Twelve spin-polarized electrons on Haldane's sphere at 2l = 26 with V₃ repulsion

N = 12 spin-polarized electrons share the 27 orbitals of one Landau level on a sphere, a finite shell with l = 13. That is the value 2l = (5/2) N − 4 of Jain's ν = 2/5 state. With n_m the number of pairs of angular momentum 2l − m (m odd), and Haldane's pseudopotentials V_m as coefficients,
H = n₃.
Bound the ground-state energy E.

Bounds are rounded outwards (lower ones down, upper ones up). Gaps come from the printed numbers.

The 13 numbers n_m ≥ 0 sum to 66. Spread evenly over the pair states they give 8.84, the mean energy of all 1.7×10⁷ states. The occupations 111000000000001111111110000 of the L_z orbitals give E ≤ 5.50. An unrestricted determinant (0.2 s) gives E ≤ 5.19. The best vector in 332,578 occupation states (44 s) gives E ≤ 3.72. Gaps to the best upper bound are given as shares of the 5.12 gained below that mean.

Minimizing ⟨H⟩ over mean n_m, under conditions that every state obeys, bounds E from below. The rank-k density multipole has the square G_k = 12 + 2 Σ R_k(m) n_m ≥ 0, where the 6j symbol in R_k(m) = 27(−1)^m{13 13 26−m; 13 13 k} makes it a polynomial in x = (26 − m)(27 − m)/364 − 1: R₁ = x, R₂ = (1092 x² + 3 x − 364)/725.
The G_k with k ≤ 16 leave the bound at the trivial 0. So does the full linear program, which leaves a gap of 73%.

For cubic O, O†O + OO† has no three-body part, so it constrains the n_m too. Its positivity for O = a†a†a† (T1: 35 blocks up to 5×5, 40 ms) gives 0.84 (gap 56%). Adding O = a†a†a (T2: 39 blocks up to 13×13, 0.1 s) gives 2.33 (gap 27%). In all, 2.33 ≤ E ≤ 3.72, with the lower bound from the run with T2, whose own certificate isn't printed.

The mean n_m for m ≤ 19 at each optimum, and the structure factor from all the unrounded n_m (uncertified):
m | x | spread evenly | linear program | + T1, T2 | best trial
1 | 0.79 | 9.59 | 12.42 | 8.11 | 8.38
3 | 0.52 | 8.84 | 0 | 2.34 | 3.72
5 | 0.27 | 8.09 | 9.43 | 13.81 | 11.75
7 | 0.04 | 7.33 | 0.06 | 6.76 | 6.41
9 | −0.16 | 6.58 | 14.95 | 10.62 | 9.90
11 | −0.34 | 5.83 | 5.23 | 6.42 | 6.30
13 | −0.50 | 5.08 | 13.29 | 3.00 | 4.37
15 | −0.64 | 4.32 | 6.52 | 3.95 | 4.78
17 | −0.75 | 3.57 | 1.40 | 3.13 | 3.39
19 | −0.85 | 2.82 | 2.70 | 2.12 | 2.35
G_k/12 for k = 1, …, 12, linear program: 0, 0, 2.68, 0.18, 0, 0.51, 0, 0, 0.47, 0.78, 1.55, 1.60.
+ T1, T2: 0.02, 0.11, 0.51, 1.62, 0.62, 0.44, 0.30, 0.33, 0.50, 1.13, 1.49, 0.82.
Best trial: 0.01, 0.20, 0.79, 1.17, 0.64, 0.47, 0.39, 0.39, 0.55, 0.93, 1.30, 0.79.

Adding ⟨H⟩ ≤ 3.72 and extremizing each quantity proves that every ground state has 6.67 ≤ ⟨n₁⟩ ≤ 10.38, 3.18 ≤ ⟨G₁₁⟩ ≤ 22.88 and G₁ ≤ 6.46. As L(L + 1) = 182 G₁, its angular momentum is L ≤ 33, out of a possible 90.